A ring of 26 squares around 1/4 of a flux quantum

· · · · A · ·
· B C D E · ·
· F ○ G H I ·
J K ○ ○ L M N
O P ○ Q R S ·
T U V W X · ·
· · · Y Z · ·

A flux f = 1/4 threads the hole ○, and the lettered unit squares are field-free, with Neumann walls. Bound the lowest eigenvalue λ₁ of the continuum magnetic Laplacian.

Bounds, including those on the difference between two levels, are rounded outwards (lower ones down, upper ones up). Gaps and that difference come from the printed bounds.

For an upper bound, let ψ have constant modulus, and let its phase change only across the strips from the hole to the outside: C, F and V of length 1; DG, JK and OP of length 2; GHI, LMN, QRS and QWY of length 3. They cross at right angles in G and Q, and add like resistors, to Σ1/length = 35/6, so λ₁ ≤ (π/2)²/(26×35/6) ≤ 0.0163.

From below, split ψ into its means on the squares and a remainder, which costs at least π². That gives 1/λ₁ ≤ 1/a + 1/π², where a is the lowest level of the squares' graph Laplacian, with the phase π/2 on UV. Less 0.00877, that matrix has these Gaussian pivots:

square | neighbours | diagonal | pivot
A | E | 0.99123 | 0.991
B | C F | 1.99123 | 1.991
C | B D | 1.99123 | 1.489
D | C E G | 2.99123 | 2.320
E | A D H | 2.99123 | 1.551
F | B K | 1.99123 | 1.257
G | D H | 1.99123 | 1.413
H | E G I L | 3.99123 | 2.159
I | H M | 1.99123 | 1.528
J | K O | 1.99123 | 1.991
K | F J P | 2.99123 | 1.651
L | H M R | 2.99123 | 2.378
M | I L N S | 3.99123 | 2.615
N | M | 0.99123 | 0.609
O | J P T | 2.99123 | 2.335
P | K O U | 2.99123 | 1.647
Q | R W | 1.99123 | 1.991
R | L Q S X | 3.99123 | 2.876
S | M R | 1.99123 | 0.736
T | O U | 1.99123 | 1.368
U | P T V | 2.99123 | 1.057
V | U W | 1.99123 | 1.045
W | Q V X Y | 3.99123 | 2.364
X | R W Z | 2.99123 | 1.570
Y | W Z | 1.99123 | 1.365
Z | X Y | 1.99123 | 6.0×10⁻⁵

All 26 are positive, so a > 0.00877 and λ₁ ≥ 0.00876. On Crouzeix–Raviart triangles of diameter h:

h | edges | Liu's bound | linear Ritz | gap/Ritz | time
1 | 175 | 0.0096 | 0.0122 | 21% | 30 ms
1/2 | 662 | 0.01022 | 0.01123 | 9.0% | 60 ms
1/4 | 2572 | 0.01049 | 0.01090 | 3.8% | 0.1 s
1/8 | 10136 | 0.01061 | 0.01077 | 1.5% | 0.5 s

Given Liu's bound on a higher level, Lehmann–Goerisch with quartic elements encloses two.

f | graph bound | given | λ₁ | λ₂ | strips' bound
1/12 | 0.000991 | λ₃ ≥ 0.214 | 0.001209 to 0.001210 | 0.1345 to 0.1347 | π²/5460 ≤ 0.00181
1/6 | 0.00393 | λ₃ ≥ 0.233 | 0.004809 to 0.004810 | 0.1178 to 0.1179 | π²/1365 ≤ 0.00724
1/4 | 0.00876 | λ₃ ≥ 0.254 | 0.01068 to 0.01069 | 0.09927 to 0.09929 | 3π²/1820 ≤ 0.0163
1/3 | 0.0151 | λ₃ ≥ 0.274 | 0.01855 to 0.01856 | 0.08157 to 0.08158 | 4π²/1365 ≤ 0.0290
5/12 | 0.0224 | λ₃ ≥ 0.289 | 0.02741 to 0.02742 | 0.06659 to 0.06661 | 5π²/1092 ≤ 0.0452
1/2 | 0.0267 | λ₃ ≥ 0.295 | 0.03267 to 0.03268 | 0.05926 to 0.05928 | 3π²/455 ≤ 0.0651

At f = 1/2 they avoid crossing by 0.0265 to 0.0267, and the lower quartic state has these probabilities, in percent and uncertified:

  ·   ·   ·   · 4.7   ·   ·
  · 0.5 1.6 3.5 4.6   ·   ·
  · 0.1   ○ 4.2 5.2 5.8   ·
0.6 0.4   ○   ○ 5.8 6.2 6.5
1.1 1.2   ○ 5.7 6.0 6.3   ·
1.6 2.1 3.6 5.3 5.9   ·   ·
  ·   ·   · 5.6 5.9   ·   ·